Twelve strictly correlated electrons in a Gaussian cloud

In continuous three-dimensional space, twelve electrons have a density ρ ∝ exp(−r²). Pairs at distance d repel with w = 1/d. V is the least mean repulsion of any plan, a joint distribution of the 12 positions with density ρ.

Bounds on V are rounded outwards (lower ones down, upper ones up), and percentages come from the printed numbers unless stated otherwise.

A first bound uses only ∫r²ρ = 12·1.5 = 18. As Σ_{i<j} d² = 12Σ|r_i|² − |Σr_i|², the mean d² of the 66 pairs is at most (2/11)·18 ≈ 3.27, and since w is falling and convex in d², V is at least 66 times w at that d²: V ≥ 36.4.

Upper bounds. The mean number N(r) within r is 1, 2, … at r = 0.505, 0.658, 0.779, 0.885, 0.987, 1.09, 1.19, 1.30, 1.43, 1.59, 1.83. Cut ρ into 2400 thin shells of equal weight, deal them into 200 equally likely configurations, optimize each one's angles and rotate it at random. Placing electrons at N(r) = t, 1 + t, 2 + t, … for 0 < t < 1 gives V ≤ 43.663, the zigzag t, 2 − t, 2 + t, 4 − t, 4 + t, … gives 43.586, and annealing the deal gives 43.570 (6 s).

Lower bounds. Suppose w ≥ g = u(r) + u(r′) + Σ_{l≤L} K_l(r, r′) P_l(cos θ) at all radii and mutual angles θ, where each kernel K_l is positive semidefinite. Summed over all pairs and self-pairs, its term is a sum of squared multipole moments, which average at least those of ρ (zero for l > 0). So V ≥ 11∫ρu + ½∬ρρK₀ − ½Σ∫ρK_l(r, r). A semidefinite program finds g in 20 radial splines, and interval arithmetic checks it everywhere, lowering it slightly where needed. Gaps to the best plan are relative to its repulsion:
L | unknowns | V ≥ | gap | time | g at r = r′ = 1.1
0 | 210 | 31.973 | 27% | 4 s | 0.455
1 | 420 | 41.311 | 5.2% | 6 s | 0.641 + 0.279 cos θ
2 | 630 | 42.981 | 1.4% | 7 s | 0.697 + 0.358 cos θ + 0.116 P₂
3 | 840 | 43.506 | 0.15% | 9 s | 0.735 + 0.428 cos θ + 0.195 P₂ + 0.061 P₃
4 | 1050 | 43.518 | 0.12% | 11 s | 0.744 + 0.445 cos θ + 0.219 P₂ + 0.079 P₃ + 0.014 P₄
6 | 1470 | 43.519 | 0.12% | 16 s | 0.743 + 0.444 cos θ + 0.218 P₂ + 0.078 P₃ + 0.014 P₄
Terms of g under 0.0005 in size are left out.

So 43.519 ≤ V ≤ 43.570. What follows is uncertified. In the best plan, multipole fluctuations account for 5% of the unrounded gap (l = 1), 3% (l = 2), 11% (l = 3) and 5% (l = 4). The rest is any other l, w − g on the plan's pairs, and discretization.

The bound's derivative approximates the Kantorovich potential v = δV/δρ; a trap −v would balance the repulsion. The last three columns are averages over the best plan, for an electron at r and for the count within r:
r | N(r) | ρ | v − v(2.3) | r² × outward force | distance to nearest neighbour | count's variance
0.29 | 0.21 | 2.0 | 6.09 | 0.18 | 0.90 | 0.17
0.42 | 0.60 | 1.8 | 5.78 | 0.49 | 0.89 | 0.24
0.63 | 1.79 | 1.4 | 5.10 | 1.44 | 0.90 | 0.31
0.78 | 3.01 | 1.2 | 4.54 | 2.39 | 0.90 | 0.77
0.91 | 4.24 | 0.94 | 4.02 | 3.29 | 0.93 | 0.21
1 | 5.13 | 0.79 | 3.67 | 3.94 | 1.0 | 0.59
1.1 | 6.12 | 0.64 | 3.28 | 4.61 | 1.1 | 0.16
1.3 | 7.96 | 0.40 | 2.55 | 5.84 | 1.1 | 0.58
1.4 | 8.76 | 0.30 | 2.21 | 6.45 | 1.1 | 0.76
1.6 | 10.04 | 0.17 | 1.59 | 7.39 | 1.3 | 0.37
2 | 11.45 | 0.039 | 0.588 | 8.65 | 1.6 | 0.33
2.3 | 11.83 | 0.011 | 0 | 9.31 | 1.8 | 0.14

How closely the rounded series for g follow w at r = r′ = 1.1:
θ | w | L = 1 | L = 2 | L = 4 | L = 6
15° | 3.482 | 0.910 | 1.147 | 1.444 | 1.440
30° | 1.756 | 0.883 | 1.080 | 1.292 | 1.289
45° | 1.188 | 0.838 | 0.979 | 1.094 | 1.092
60° | 0.909 | 0.781 | 0.862 | 0.901 | 0.900
75° | 0.747 | 0.713 | 0.743 | 0.746 | 0.746
90° | 0.643 | 0.641 | 0.639 | 0.640 | 0.639
105° | 0.573 | 0.569 | 0.558 | 0.571 | 0.570
120° | 0.525 | 0.502 | 0.504 | 0.525 | 0.524
150° | 0.471 | 0.399 | 0.459 | 0.470 | 0.470
180° | 0.455 | 0.362 | 0.455 | 0.453 | 0.453

Each program's dual is a relaxed pair distribution. In any plan 12 + 2⟨Σ_{i<j} P_l(cos θ)⟩ is a mean square, but these distributions need to keep it nonnegative only for l ≤ L:
l | L = 1 | L = 2 | L = 4 | L = 6 | plan
1 | 0.3 | 0.02 | 0.02 | 0.02 | 0.04
2 | −50 | 1.5 | 1.3 | 1.3 | 1.7
3 | 28 | −39 | 2.2 | 2.3 | 1.0
4 | 53 | 61 | 1.5 | 1.2 | 2.2
5 | −6 | 0.1 | 28 | 29 | 26
6 | −16 | 35 | 18 | 21 | 15

Some of the plan's configurations, as radii and angles from the outermost, with their repulsion before rounding:
2.5 at 0°, 1.7 at 89°, 1.4 at 177°, 1.3 at 108°, 1.2 at 112°, 1.1 at 65°, 1.1 at 60°, 0.91 at 48°, 0.86 at 116°, 0.82 at 121°, 0.67 at 40°, 0.23 at 128°: repulsion 43.3
2.0 at 0°, 1.9 at 90°, 1.4 at 166°, 1.4 at 98°, 1.2 at 72°, 1.2 at 117°, 1.0 at 58°, 0.97 at 108°, 0.79 at 48°, 0.76 at 128°, 0.64 at 45°, 0.33 at 130°: repulsion 43.5
2.0 at 0°, 1.7 at 86°, 1.5 at 167°, 1.5 at 100°, 1.3 at 73°, 1.2 at 119°, 0.98 at 57°, 0.95 at 106°, 0.79 at 54°, 0.74 at 127°, 0.57 at 40°, 0.39 at 132°: repulsion 43.7
2.0 at 0°, 1.6 at 115°, 1.4 at 78°, 1.4 at 151°, 1.3 at 74°, 1.3 at 134°, 1.0 at 56°, 0.90 at 89°, 0.87 at 71°, 0.65 at 121°, 0.54 at 22°, 0.44 at 135°: repulsion 43.6
1.8 at 0°, 1.8 at 91°, 1.6 at 94°, 1.5 at 173°, 1.1 at 69°, 1.1 at 115°, 1.1 at 64°, 1.1 at 111°, 0.66 at 48°, 0.66 at 129°, 0.61 at 47°, 0.49 at 129°: repulsion 43.6